Raising a lower bound with T1 and T2 operators, a few at a time: 4 electrons in 4 orbitals of nitrous oxide with its N1–N2–O angle at 105°

Nitrous oxide (N₂O, SMILES [N-]=[N+]=O, with its heavy atoms numbered from the left), with its N1–N2–O angle set to 105°. It lies in the xy plane. Bond lengths in Å: N1–N2 1.11; N2–O 1.15. We keep 4 electrons in 4 localized RHF/cc-pVDZ orbitals, and freeze the other 18. Filled in the mean field: 1 = sp(N2), 2 = πz(N1–N2). Empty: 3 = πz*(N1–N2–O), 4 = p(N1).

Let a_p and b_p remove an up and a down electron from orbital p, and E_pq = a_p†a_q + b_p†b_q. Then H = Σ h_pq E_pq + ½ Σ (pq|rs) (E_pq E_rs − δ_qr E_ps) is defined by these rounded integrals, with h_pq = h_qp and (pq|rs) = (qp|rs) = (rs|pq). Any others are set to zero. That can drop small repulsion integrals, apart from their mean field, which we add to h. With that and the rounding, this H is only a model of the active space. Energies are in millihartree.
h11 = −2348, h22 = −2141, h33 = −1728, h44 = −1826, h14 = −31, h23 = 111
(11|11) = 744, (11|22) = 450, (11|33) = 555, (11|44) = 430, (22|22) = 617, (22|33) = 504, (22|44) = 573, (33|33) = 576, (33|44) = 465, (44|44) = 670
(12|12) = 18, (13|13) = 53, (14|14) = 67, (23|23) = 121, (24|24) = 24, (34|34) = 14
(11|14) = 110, (11|23) = −103, (22|14) = −42, (22|23) = 70, (33|14) = 32, (33|23) = −60, (44|14) = −75, (44|23) = 93
(12|13) = −25, (12|24) = −6, (12|34) = −11, (13|24) = −9, (13|34) = 9, (14|23) = −64, (24|34) = 13

E₀ is the lowest energy of this finite-basis H for 4 electrons with total spin 0. ⟨H⟩ is linear in the moments γ_pq = ⟨E_pq⟩ and Γ(pq|rs) = ⟨E_pq E_rs⟩ − δ_qr γ_ps, the spin-free one- and two-electron reduced density matrices (RDMs). As H is real, we can take the state to be real, with γ_pq = γ_qp and Γ(pq|rs) = Γ(rs|pq) = Γ(qp|sr). Minimizing ⟨H⟩ over all values of the moments that meet a chosen set of necessary conditions is a semidefinite program, and gives a lower bound (the variational 2-RDM method, or bootstrap).

Our operators are the excitations E_pq, the triplet excitations M_pq = √6 b_p†a_q, the singlet pairs S_pq = b_q a_p + b_p a_q, the triplet pairs T_pq = √6 a_q a_p, the hole pairs S† and T†, and c_p = √2 a_p and c†. The square roots only clear fractions. Averaging a state over all directions of its spin leaves γ and Γ unchanged, so we always do so, for trial states too. Then γ and Γ determine the averages of our operators' products, through ⟨a_p†a_q⟩ = γ_pq/2, ⟨a_p†b_r†b_s a_q⟩ = [2Γ(pq|rs) + Γ(ps|rq)]/6 and ⟨a_p†a_r†a_s a_q⟩ = [Γ(pq|rs) − Γ(ps|rq)]/6, and the same with a and b exchanged.

The N-representability conditions that we impose are:
- Sum rules, two for the number of electrons and one for the total spin: Σ γ_pp = 4, Σ_r Γ(pq|rr) = 3γ_pq and Σ_r Γ(pr|rq) = 0.
- The square O†O has ⟨O†O⟩ ≥ 0 for every real combination O of the operators in a chosen basis, so that their moment matrix ⟨A†B⟩ is positive semidefinite. It has a block for each type of operator, and the constant 1 counts as type E. Complete blocks give the P (S, T), Q (S†, T†) and G (E, M) conditions.

For a cubic operator O, the three-body terms cancel in the anticommutator {O†, O} = O†O + OO†, which we take as its square. So ⟨{O†, O}⟩ ≥ 0 is one more condition on the same moments (Erdahl). Cubic operators in the basis get blocks of their own, with entries ⟨{A†, B}⟩. The blocks Ec and Ma hold the products E_pq c_r (spin 1/2) and M_pq a_r (spin 3/2), and if complete they give the T2 condition. Sc and Ta hold S_pq c_r (spin 1/2) and T_pq a_r (spin 3/2), and give T1. Not all are independent, as S_pq c_r + S_qr c_p + S_rp c_q = 0. As in the T2′ condition, block Ec can also take linear operators L′ and L″, through ⟨(O + L′)†(O + L′) + (O + L″)(O + L″)†⟩ ≥ 0. We still write this as ⟨{O†, O}⟩, counting L′ and L″ among O's terms and marking them, as in c1′ and c1″.

This H is small enough to diagonalize, so we do that first. To make a trial state, we take the main kets of the exact lowest state, and optimize and round their amplitudes. This trial state, which we don't normalize, gives an upper bound. In its kets, pq creates the singlet pair a_p†b_q† + a_q†b_p†, and pp creates a_p†b_p†.
ψ = 500|11 22⟩ − 51|11 33⟩ + 44|14 23⟩ − 41|14 22⟩ − 31|22 44⟩ − 25|11 23⟩ − 22|22 33⟩ − 20|11 44⟩ + 14|13 24⟩ + 9|23 44⟩ + 8|33 44⟩ + 5|14 33⟩
Its energy is U ≈ −5891.634, and its correlation energy, counted from its first ket, is 39. The orbitals hold 1.95, 1.95, 0.05 and 0.05 electrons. By the gap we mean U minus the lower bound, and by a gain or loss a rise or fall of the lower bound. We also use E₀ to judge our progress and decide when to stop.

We start with every linear and quadratic operator in the basis. The bound is then −5894.607.

At each step we look for single operators or small groups that would rule out the current minimizer, and shortlist them, mainly by cheap estimates that use ψ. We try each candidate by solving again, and keep the one that raises the bound most per operator. Those that we show or work through are picked afterwards: the winner, and a sample that favours large gains and violations. Choices are made before rounding, and ties or very near ties are broken arbitrarily. Gains, losses and computed bounds follow from the rounded gaps, so a very small gain or loss shows as zero. Moments, matrix entries, weights and other diagnostics are each rounded from unrounded values, so they can disagree in the last digits, or show as zero when small. Numbers are computed in floating point unless they are called proved. Proved bounds are rounded outwards, and the windows between them come from the printed numbers, as do percentages. By the minimizer we mean the optimal moments, taken near their analytic centre if they aren't unique.

The dual solution is a certificate: it writes ⟨H⟩ as the bound plus nonnegative terms, such as weighted squares. A term's slack is its value in ψ, so the slacks add up to the gap and show where the bound, or ψ, falls short. In a tight certificate, an operator's square can therefore have a large weight only if the operator nearly annihilates ψ. A certificate's split into squares isn't unique, so squares that we quote in different places can come from different splits. If a square averages to −v at the minimizer, forcing it up to zero should raise the bound by about kv²/2, where k is its stiffness. A new operator often gains more than that, since it allows other squares too. One extra solve gives the stiffness of every square: 1/k = gᵀ(∇²Φ)⁻¹g, where g is the gradient of that average with respect to the independent moments, and Φ = −μ Σ log det is the interior-point solver's barrier, summed over the blocks and scalar inequalities, at the central path's point with μ = gap/200.

Step 1. The gap is 2.973. We try 23 candidates, and show 13.
Slack in each block or other part of the certificate, leaving out any that rounds to zero: E 1.94, M 0.58, S 0.08, S† 0.31, T 0.03, T† 0.03.
(a) The minimizer has Γ(23|32) = 0.029 (0.020 in ψ; coefficient 121 in ⟨H⟩, counting every term with this moment) and Γ(33|33) = 0.030 (0.024 in ψ). For A = M32a3 and B = M13a4,
⟨{A†, A}⟩ = 3γ33 − Γ(22|33) − 2Γ(23|32) − 3Γ(33|33) = −0.003
⟨{A†, B}⟩ = 2Γ(13|24) + Γ(14|23) = 0.19, ⟨{B†, B}⟩ = 3γ11 − 2Γ(11|33) − 2Γ(11|44) − Γ(13|31) − Γ(14|41) + Γ(33|44) − Γ(34|43) = 5.66
So O = A − 0.03B has ⟨{O†, O}⟩ = −0.0093, against 0.0043 in ψ.
Adding M13a4 and M32a3 would give the enlarged matrix the lowest eigenvalue −0.010, whose eigenvector's square has stiffness 11000, which suggests a gain of 0.55. They gain 0.413, and separately they gain 0.000 and 0.079.
(b) The minimizer has γ11 = 1.944 (1.952 in ψ) and Γ(14|41) = 0.038 (0.028 in ψ; coefficient 67 in ⟨H⟩). For A = M11a4 and B = M22a4,
⟨{A†, A}⟩ = 3γ11 − 3Γ(11|11) − Γ(11|44) − 2Γ(14|41) = −0.002
⟨{A†, B}⟩ = −Γ(11|22) − 2Γ(12|21) = −0.027, ⟨{B†, B}⟩ = 3γ22 − 3Γ(22|22) − Γ(22|44) − 2Γ(24|42) = 0.12
So O = A + 0.2B has ⟨{O†, O}⟩ = −0.0080, against 0.0019 in ψ.
Adding M11a4 and M22a4 would give eigenvalue −0.0075 and stiffness 21000, so we expect 0.59. They gain 0.406, and separately they gain 0.032 and 0.000.
Gains from other candidates: M11a2 and M32a3 → 0.331; M11a4 → 0.032; M11a4 and M33a4 → 0.406; M32a3 → 0.079; M32a3 and M41a3 → 0.384; M32a3 and M42a4 → 0.331; S12c3 and S13c2 → 0.406; S12c3 and S23c1 → 0.406; S13c2 and S23c1 → 0.406; S13c4 and S34c1 → 0.331; S14c3 and S34c1 → 0.331.
We keep M13a4 and M32a3. To see why M32a3 and M13a4 go together, note that (M32a3)†|13 24⟩ = (M13a4)†|11 22⟩. These kets have amplitudes 14 and 500 in ψ, so they cancel in the adjoint of M32a3 − 0.028 M13a4. Its square averages to 0.0043 in ψ, against 0.0089 for M32a3 alone. The new certificate has M13a4 in the square of M32a3 − 0.03 M13a4, with weight 60, and its cross terms with M13a4 supply −7.3 of the coefficient −18 of Γ(13|24) in ⟨H⟩.

Step 2. The gap is 2.560. We try 23 candidates, and show 9.
Terms with most slack, taking at most one from each block: the square of E23 − 0.65 E14 − 0.62 E11 + 1.49 + … with weight 210 has 1.2; the square of M12 − 0.8 M43 − 0.76 M34 + 0.66 M21 + … with weight 22 has 0.29; the square of M32a3 − 0.03 M13a4 with weight 60 has 0.26.
The minimizer has Γ(23|32) = 0.028 (0.020 in ψ; coefficient 121 in ⟨H⟩) and Γ(33|33) = 0.028 (0.024 in ψ). For A = M32a3, B = M42a4 and C = M13a4,
⟨{A†, A}⟩ = 3γ33 − Γ(22|33) − 2Γ(23|32) − 3Γ(33|33) = 0.0052
⟨{A†, B}⟩ = −Γ(33|44) − 2Γ(34|43) = −0.0280, ⟨{B†, B}⟩ = 3γ44 − Γ(22|44) − 2Γ(24|42) − 3Γ(44|44) = 0.14
⟨{A†, C}⟩ = 2Γ(13|24) + Γ(14|23) = 0.172, ⟨{B†, C}⟩ = −Γ(13|24) − 2Γ(14|23) = −0.54, ⟨{C†, C}⟩ = 3γ11 − 2Γ(11|33) − 2Γ(11|44) − Γ(13|31) − Γ(14|41) + Γ(33|44) − Γ(34|43) = 5.65
So O = A + 0.1B − 0.02C has ⟨{O†, O}⟩ = −0.0015, against 0.0024 in ψ.
Adding M42a4 would give eigenvalue −0.0014 and stiffness 86000, so we expect 0.084. It gains 0.078.
Other candidates:
add | lowest eigenvector of the enlarged matrix | eigenvalue −v | eigenvector's square in ψ | k | kv²/2 | gain
M11a4, M21a2, M21a3, M42a3 | 0.6 M21a2 − 0.5 M42a3 − 0.4 M21a3 − 0.3 M11a4 | −0.022 | 0.0026 | 2100 | 0.51 | 0.642
M21a2, M21a3, M22a4 | 0.7 M21a2 − 0.6 M21a3 + 0.3 M22a4 | −0.015 | 0.0087 | 1400 | 0.16 | 0.114
M21a2, M21a3, M22a4, M23a4, M42a3 | 0.6 M21a3 − 0.5 M21a2 + 0.5 M42a3 − 0.3 M22a4 + … | −0.029 | 0.0001 | 1700 | 0.71 | 0.838
M21a2, M21a3, M42a3 | 0.7 M21a2 − 0.6 M42a3 − 0.4 M21a3 | −0.020 | 0.0028 | 1800 | 0.36 | 0.470
M21a4, M22a3, M41a3, M43a4 | 0.6 M22a3 + 0.6 M43a4 + 0.4 M21a4 − 0.3 M32a3 + … | −0.017 | 0.0011 | 2200 | 0.32 | 0.612
S22c4, S23c4, S24c3, S44c1 | 0.6 S44c1 − 0.5 S24c3 + 0.5 S23c4 + 0.4 S22c4 | −0.028 | 0.0040 | 930 | 0.36 | 0.504
S22c4, S23c4, S44c1 | 0.7 S44c1 + 0.6 S23c4 + 0.4 S22c4 | −0.021 | 0.0037 | 900 | 0.20 | 0.242
S22c4, S24c3, S44c1 | 0.9 S24c3 − 0.5 S44c1 − 0.2 S22c4 | −0.016 | 0.0043 | 2600 | 0.33 | 0.282
We keep M21a2, M21a3, M22a4, M23a4 and M42a3.

Step 3. The gap is 1.722. We try 24 candidates.
Terms with most slack: the square of E23 − 0.75 E14 − 0.53 E11 + 1.28 + … with weight 185 has 0.70; the square of M12 − 0.73 M43 + 0.62 M21 − 0.6 M34 + … with weight 26 has 0.27.
As a check, we then solve for each operator not yet in block Ma, with these gains: M11a2 → 0.152; M11a3 → 0.001; M11a4 → 0.363; M12a3 → 0.063; M12a4 → 0.005; M21a4 → 0.001; M22a3 → 0.025; M31a2 → 0.109; M31a3 → 0.096; M31a4 → 0.057; M32a4 → 0.085; M33a4 → 0.363; M41a2 → 0.001; M41a3 → 0.248; M41a4 → 0.096; M42a4 → 0.152; M43a4 → 0.001.
The best of these is also the best of our candidates. We keep M11a4, which takes two electrons from sp(N2) and p(N1) and puts one into sp(N2).

Step 4. The gap is 1.359. We try 22 candidates, and show 11.
(a) The minimizer has Γ(33|44) = 0.032 (0.025 in ψ). For A = M42a3, B = M21a2, C = M32a4 and D = M23a4,
⟨{A†, A}⟩ = 3γ44 + Γ(22|33) − 2Γ(22|44) − Γ(23|32) − Γ(24|42) − 2Γ(33|44) − Γ(34|43) = 0.02137
⟨{A†, B}⟩ = Γ(12|43) + 2Γ(13|42) = 0.03262, ⟨{B†, B}⟩ = 3γ22 − Γ(11|22) − 2Γ(12|21) − 3Γ(22|22) = 0.0596
⟨{A†, C}⟩ = −3Γ(34|34) = −0.03995, ⟨{B†, C}⟩ = Γ(12|34) + 2Γ(14|32) = −0.0389, ⟨{C†, C}⟩ = 3γ33 − 2Γ(22|33) + Γ(22|44) − Γ(23|32) − Γ(24|42) − 2Γ(33|44) − Γ(34|43) = 0.1207
⟨{A†, D}⟩ = 3Γ(24|24) = −0.255, ⟨{B†, D}⟩ = Γ(13|24) − Γ(14|23) = −0.375, ⟨{C†, D}⟩ = −3Γ(23|23) = 0.625, ⟨{D†, D}⟩ = 3γ22 − 2Γ(22|33) − 2Γ(22|44) − Γ(23|32) − Γ(24|42) + Γ(33|44) − Γ(34|43) = 5.68
So O = A − 0.47B + 0.25C − 0.01D has ⟨{O†, O}⟩ = −0.00040, against 0.00039 in ψ.
Adding M32a4 would give eigenvalue −0.0019 and stiffness 29000, so we expect 0.052. It gains 0.079.
(b) The minimizer has Γ(11|33) = 0.0745 (0.0718 in ψ). For A = M12a3, B = M22a4 and C = M21a2,
⟨{A†, A}⟩ = 3γ11 − 2Γ(11|22) − 2Γ(11|33) − Γ(12|21) − Γ(13|31) + Γ(22|33) − Γ(23|32) = 0.0172
⟨{A†, B}⟩ = −2Γ(12|43) − Γ(13|42) = −0.045, ⟨{B†, B}⟩ = 3γ22 − 3Γ(22|22) − Γ(22|44) − 2Γ(24|42) = 0.111
⟨{A†, C}⟩ = 3Γ(12|13) = −0.022, ⟨{B†, C}⟩ = 2Γ(12|24) + Γ(14|22) = 0.009, ⟨{C†, C}⟩ = 3γ22 − Γ(11|22) − 2Γ(12|21) − 3Γ(22|22) = 0.060
So O = A + 0.4B + 0.3C has ⟨{O†, O}⟩ = −0.0067, against 0.00090 in ψ.
Adding M12a3 would give eigenvalue −0.0065 and stiffness 3500, so we expect 0.074. It gains 0.161.
Gains from other candidates: M12a4 and M22a3 → 0.045; M31a2 → 0.123; M31a3 → 0.132; M41a3 → 0.029; M41a3 and M43a4 → 0.084; M41a4 → 0.132; S11c3, S33c2 and S44c2 → 0.074; S11c4, S22c1 and S22c4 → 0.135; S11c4, S24c3 and S34c2 → 0.064.
We keep M12a3, which takes two electrons from πz(N1–N2) and πz*(N1–N2–O) and puts one into sp(N2). Since M12a3 puts an electron into the nearly full sp(N2), and its adjoint puts an electron into the nearly full πz(N1–N2), both nearly annihilate ψ, and its square averages to only 0.020 there. The new certificate has M12a3 in the square of M12a3 + 0.34 M21a3 − 0.11 M11a4 + 0.11 M42a3 + …, with weight 45, and its cross terms with M12a3 supply −19 of the coefficient −84 of Γ(14|22) in ⟨H⟩.

Step 5. The gap is 1.198. We try 22 candidates, and show 6.
The minimizer has Γ(33|44) = 0.031 (0.025 in ψ) and Γ(11|33) = 0.076 (0.072 in ψ). For A = M31a4, B = M41a3, C = M43a4 and D = M13a4,
⟨{A†, A}⟩ = 3γ33 − 2Γ(11|33) + Γ(11|44) − Γ(13|31) − Γ(14|41) − 2Γ(33|44) − Γ(34|43) = 0.0207
⟨{A†, B}⟩ = −3Γ(34|34) = −0.0419, ⟨{B†, B}⟩ = 3γ44 + Γ(11|33) − 2Γ(11|44) − Γ(13|31) − Γ(14|41) − 2Γ(33|44) − Γ(34|43) = 0.094
⟨{A†, C}⟩ = −3Γ(13|43) = −0.0167, ⟨{B†, C}⟩ = Γ(13|34) − Γ(14|33) + 3Γ(14|44) = 0.069, ⟨{C†, C}⟩ = 3γ44 − Γ(33|44) − 2Γ(34|43) − 3Γ(44|44) = 0.087
⟨{A†, D}⟩ = −3Γ(13|13) = 0.243, ⟨{B†, D}⟩ = 3Γ(14|14) = −0.34, ⟨{C†, D}⟩ = 3γ14 − Γ(13|34) − 2Γ(14|33) − 3Γ(14|44) = −0.48, ⟨{D†, D}⟩ = 3γ11 − 2Γ(11|33) − 2Γ(11|44) − Γ(13|31) − Γ(14|41) + Γ(33|44) − Γ(34|43) = 5.65
So O = A + 0.6B − 0.5C − 0.05D has ⟨{O†, O}⟩ = −0.012, against 0.0032 in ψ.
Adding M31a4, M41a3 and M43a4 would give eigenvalue −0.0086 and stiffness 3400, so we expect 0.13. They gain 0.167, and separately they gain 0.000, 0.000 and 0.000.
Other candidates:
add | eigenvector | −v | in ψ | k | kv²/2 | gain
M31a2 | 0.8 M21a3 + 0.5 M12a3 − 0.3 M22a4 − 0.04 M31a2 + … | −0.0029 | 0.0010 | 17000 | 0.071 | 0.091
M32a4 | 0.7 M21a3 + 0.6 M12a3 − 0.3 M32a4 − 0.2 M42a3 + … | −0.0023 | 0.00090 | 20000 | 0.053 | 0.089
M41a4 | 0.9 M41a4 − 0.3 M21a2 − 0.3 M12a3 − 0.2 M11a4 + … | −0.0030 | 0.00061 | 2900 | 0.013 | 0.042
S11c4, S24c3, S34c2 | 0.9 S24c3 − 0.3 S34c2 − 0.2 S11c4 | −0.0026 | 0.00040 | 2200 | 0.007 | 0.010
S24c1, S33c2, S44c2 | 0.7 S33c2 − 0.6 S24c1 − 0.5 S44c2 | −0.0020 | 0.0084 | 2100 | 0.004 | 0.004
We keep M31a2, which takes two electrons from sp(N2) and πz(N1–N2) and puts one into πz*(N1–N2–O). The new certificate has M31a2 in the square of M21a3 − 0.53 M22a4 + 0.49 M12a3 − 0.023 M31a2 + …, with weight 54.

Step 6. The gap is 1.107. We try 21 candidates, and show 9.
Slack by part: E 0.67, M 0.07, S 0.12, S† 0.13, T 0.03, T† 0.03, Ma 0.06.
The minimizer has Γ(14|41) = 0.033 (0.028 in ψ; coefficient 67 in ⟨H⟩) and Γ(11|44) = 0.045 (0.042 in ψ). For A = M43a4, B = M11a3 and C = M13a4,
⟨{A†, A}⟩ = 3γ44 − Γ(33|44) − 2Γ(34|43) − 3Γ(44|44) = 0.0883
⟨{A†, B}⟩ = Γ(11|44) + 2Γ(14|41) = 0.1105, ⟨{B†, B}⟩ = 3γ11 − 3Γ(11|11) − Γ(11|33) − 2Γ(13|31) = 0.1394
⟨{A†, C}⟩ = 3γ14 − Γ(13|34) − 2Γ(14|33) − 3Γ(14|44) = −0.494, ⟨{B†, C}⟩ = 3Γ(11|14) + Γ(13|34) − Γ(14|33) = −0.504, ⟨{C†, C}⟩ = 3γ11 − 2Γ(11|33) − 2Γ(11|44) − Γ(13|31) − Γ(14|41) + Γ(33|44) − Γ(34|43) = 5.65
So O = A − 0.7B + 0.03C has ⟨{O†, O}⟩ = −0.0015, against 0.00028 in ψ.
Adding M11a3 and M43a4 would give eigenvalue −0.0012 and stiffness 12000, so we expect 0.009. They gain 0.008, though neither helps alone.
Other candidates:
add | eigenvector | −v | in ψ | k | kv²/2 | gain
M12a4, M31a4, M41a3, M43a4 | 0.7 M43a4 − 0.5 M31a4 − 0.4 M41a3 − 0.3 M12a4 + … | −0.014 | 0.0003 | 2500 | 0.25 | 0.262
M31a4, M41a3, M43a4 | 0.7 M31a4 + 0.5 M41a3 − 0.4 M43a4 + 0.2 M32a3 + … | −0.0085 | 0.0018 | 3600 | 0.13 | 0.170
M32a4 | 0.6 M21a2 − 0.5 M12a3 + 0.5 M32a4 − 0.3 M22a4 + … | −0.0034 | 0.00046 | 8100 | 0.047 | 0.058
M41a3, M43a4 | 0.9 M32a3 + 0.4 M41a3 − 0.3 M43a4 − 0.03 M13a4 | −0.0018 | 0.0011 | 10000 | 0.016 | 0.023
M41a4 | 0.8 M41a4 − 0.5 M21a2 − 0.2 M11a4 − 0.2 M21a3 + … | −0.0038 | 0.00022 | 2600 | 0.019 | 0.045
S11c2, S24c1, S33c2, S44c2 | 0.7 S24c1 − 0.6 S33c2 + 0.3 S44c2 − 0.04 S11c2 | −0.010 | 0.0005 | 3000 | 0.15 | 0.172
S23c4, S33c4, S34c2 | 0.8 S34c2 + 0.6 S23c4 − 0.011 S33c4 | −0.0011 | 0.00012 | 15000 | 0.009 | 0.010
S23c4, S34c2 | 0.8 S34c2 + 0.6 S23c4 | −0.00034 | 0.00089 | 15000 | 0.001 | 0.001
We keep M12a4, M31a4, M41a3 and M43a4. Since M12a4 takes an electron from the nearly empty p(N1), and its adjoint puts an electron into the nearly full πz(N1–N2), both nearly annihilate ψ, and its square averages to only 0.10 there. The new certificate has M12a4 in the square of M31a4 − 0.86 M43a4 + 0.52 M41a3 + 0.4 M12a4 + …, with weight 20, and its cross terms with M12a4 supply −48 of the coefficient −50 of Γ(12|13) in ⟨H⟩.

Step 7. The gap is 0.845. We try 19 candidates, and show 10.
Terms with most slack: the square of E23 − 0.74 E14 − 0.5 E11 + 1.21 + … with weight 187 has 0.61.
(a) The minimizer has Γ(33|33) = 0.0261 (0.0241 in ψ) and Γ(23|32) = 0.0219 (0.0201 in ψ; coefficient 121 in ⟨H⟩). For A = M32a3, B = M31a4, C = M41a3 and D = M41a2,
⟨{A†, A}⟩ = 3γ33 − Γ(22|33) − 2Γ(23|32) − 3Γ(33|33) = 0.008641
⟨{A†, B}⟩ = Γ(12|43) − Γ(13|42) = 0.01355, ⟨{B†, B}⟩ = 3γ33 − 2Γ(11|33) + Γ(11|44) − Γ(13|31) − Γ(14|41) − 2Γ(33|44) − Γ(34|43) = 0.0217
⟨{A†, C}⟩ = −2Γ(12|34) − Γ(14|32) = −0.02681, ⟨{B†, C}⟩ = −3Γ(34|34) = −0.0395, ⟨{C†, C}⟩ = 3γ44 + Γ(11|33) − 2Γ(11|44) − Γ(13|31) − Γ(14|41) − 2Γ(33|44) − Γ(34|43) = 0.0995
⟨{A†, D}⟩ = 2Γ(13|34) + Γ(14|33) = −0.0087, ⟨{B†, D}⟩ = −3Γ(24|34) = −0.014, ⟨{C†, D}⟩ = Γ(11|23) − Γ(12|31) − 2Γ(23|44) − Γ(24|43) = −0.250, ⟨{D†, D}⟩ = 3γ44 + Γ(11|22) − 2Γ(11|44) − Γ(12|21) − Γ(14|41) − 2Γ(22|44) − Γ(24|42) = 5.64
So O = A − 0.3B + 0.16C + 0.008D has ⟨{O†, O}⟩ = −0.00013, against 0.00017 in ψ.
Adding M41a2 would give eigenvalue −0.00020 and stiffness 240000, so we expect 0.005. It gains 0.007.
(b) The minimizer has γ44 = 0.052 (0.048 in ψ). For A = S44c1, B = S34c2 and C = S22c4,
⟨{A†, A}⟩ = 8 − 4γ11 − 8γ44 + 4Γ(11|44) + 4Γ(44|44) = 0.0255
⟨{A†, B}⟩ = 2Γ(12|43) = 0.0382, ⟨{B†, B}⟩ = 4 − 2γ22 − 2γ33 − 2γ44 + Γ(22|33) + Γ(22|44) + 2Γ(33|44) + 2Γ(34|43) = 0.0596
⟨{A†, C}⟩ = −4Γ(12|42) = 0.0268, ⟨{B†, C}⟩ = 2γ23 − 2Γ(22|23) − 2Γ(23|44) − 2Γ(24|43) = 0.0679, ⟨{C†, C}⟩ = 8 − 8γ22 − 4γ44 + 4Γ(22|22) + 4Γ(22|44) = 0.167
So O = A − 0.8B + 0.2C has ⟨{O†, O}⟩ = −0.0018, against 0.0010 in ψ.
Adding S22c4, S34c2 and S44c1 would give eigenvalue −0.0012 and stiffness 21000, so we expect 0.015. They gain 0.016, though none of them helps alone.
Gains from other candidates: M11a2, M21a4 and M41a2 → 0.058; M11a3 → 0.031; M21a4 → 0.038; M31a3 → 0.053; M32a4 → 0.046; M41a4 → 0.053; M42a4 → 0.010; S11c3, S22c3 and S44c2 → 0.002.
We keep M31a3, which takes two electrons from sp(N2) and πz*(N1–N2–O) and puts one into πz*(N1–N2–O). The new certificate has M31a3 in the square of M21a3 + 0.84 M11a4 − 0.55 M22a4 + 0.46 M31a3 + …, with weight 36, and its cross terms with M31a3 supply −68 of the coefficient −206 of Γ(11|23) in ⟨H⟩.

Step 8. The gap is 0.792. We try 12 candidates, and show 6.
Gains from some candidates: M11a3 → 0.003; M11a3, M21a4 and M41a2 → 0.007; M11a3, M21a4 and M42a4 → 0.006; M21a4 → 0.002; M22a3 → 0.003; M32a4 → 0.005.
A larger group can help where its members can't. So when progress is slow, we may also add many of a block's operators at once, and repeatedly drop those that the certificate needs least. Of the groups along the way that are small enough for one step (never over 14) and keep over 15% of the gain that the pruning starts with, we take the one that gains most per operator. Blocks that are hardly violated or lack fewer than four operators are left out. A dash means that the operators added gain too little to be worth pruning, or that pruning left no such group. In block Ec the pruning starts from only 64 of the missing operators.
block | lowest eigenvalue if complete | missing operators | gain from all | group left by pruning | its gain | per operator
Ec | −0.0065 | 72 | 0.615 | E11c2, E11c3, E13c4, E14c3, E21c1, E22c2, E22c3, E23c3, E31c1, E32c2, E41c2, E42c1, E44c2, c3′ | 0.218 | 0.016
Ma | −0.00045 | 9 | 0.014 | – | – | –
Sc | −0.00054 | 24 | 0.014 | – | – | –
We keep E11c2, E11c3, E13c4, E14c3, E21c1, E22c2, E22c3, E23c3, E31c1, E32c2, E41c2, E42c1, E44c2 and c3′.

With 29 operators added, the bound is −5892.208 and the gap is 0.574. We stop here to keep the program small.

To judge what completing one block would gain, we can add up kv²/2 over the negative eigenvectors that it would have at the last minimizer:
block | lowest eigenvalue | Σ kv²/2 | gain
Ec | −0.0056 | 0.46 | 0.397
Ma | −0.0021 | 0.019 | 0.017
Sc | −0.0022 | 0.019 | 0.017
Ta | 0 | 0 | 0.000
Completing every cubic block would leave a gap of 0.174.

Call an orbital full if it holds over 1.5 electrons in ψ, empty if under 0.5, and otherwise half-full. This is what the bound loses when a whole class of operators is taken out of the basis, leaving aside the constant and any linear operators:
block | takes electrons from | puts them into | operators | loss
Ec | full, full | full | 3 | 0.218
Ec | empty, full | full | 2 | 0.218
Ec | empty, empty | full | 3 | 0.196
Ec | full, full | empty | 4 | 0.218
Ec | empty, full | empty | 1 | 0.190
Ma | empty, full | full | 5 | 0.519
Ma | empty, empty | full | 2 | 0.370
Ma | full, full | full | 1 | 0.044
Ma | full, full | empty | 1 | 0.054
Ma | empty, full | empty | 5 | 0.394
Ma | empty, empty | empty | 1 | 0.207

The sum-of-squares certificate for the conditions that we chose, rounded to rational numbers and verified in exact arithmetic, proves E₀ ≥ −5892.208. These are some of its main squares:
weight | operator | slack
133 | E14 − 0.78 E23 + 0.55 E11 − 1.4 + … | 0.36
244 | c3′ + 0.32 E22c2 − 0.13 E11c2 + 0.11 E32c2 + … | 0.07
59 | M11a4 + 0.37 M21a2 + 0.23 M22a4 + 0.21 M31a3 + … | 0.0003
28 | M21a3 − 0.67 M22a4 + 0.64 M31a3 + 0.37 M42a3 + … | 0.0001
23 | M42a3 − 0.7 M21a2 − 0.39 M12a3 + 0.05 M31a3 + … | 0.001
18 | M43a4 − 0.73 M31a4 − 0.52 M41a3 − 0.47 M12a4 + … | 0.003
Note that E22c2|11 22⟩ = 0.5 E11c2|11 22⟩. So this ket of ψ is annihilated by E22c2 − 0.5 E11c2. Its square averages to 0.057 in ψ, against 1.9 for E22c2 alone.

With the trial state, we have proved −5892.208 ≤ E₀ ≤ −5891.633, a window of 0.575, or 1.5% of ψ's correlation energy. Our earlier diagonalization gave E₀ ≈ −5891.645, so the lower bound is off by 0.563 and the upper by 0.012.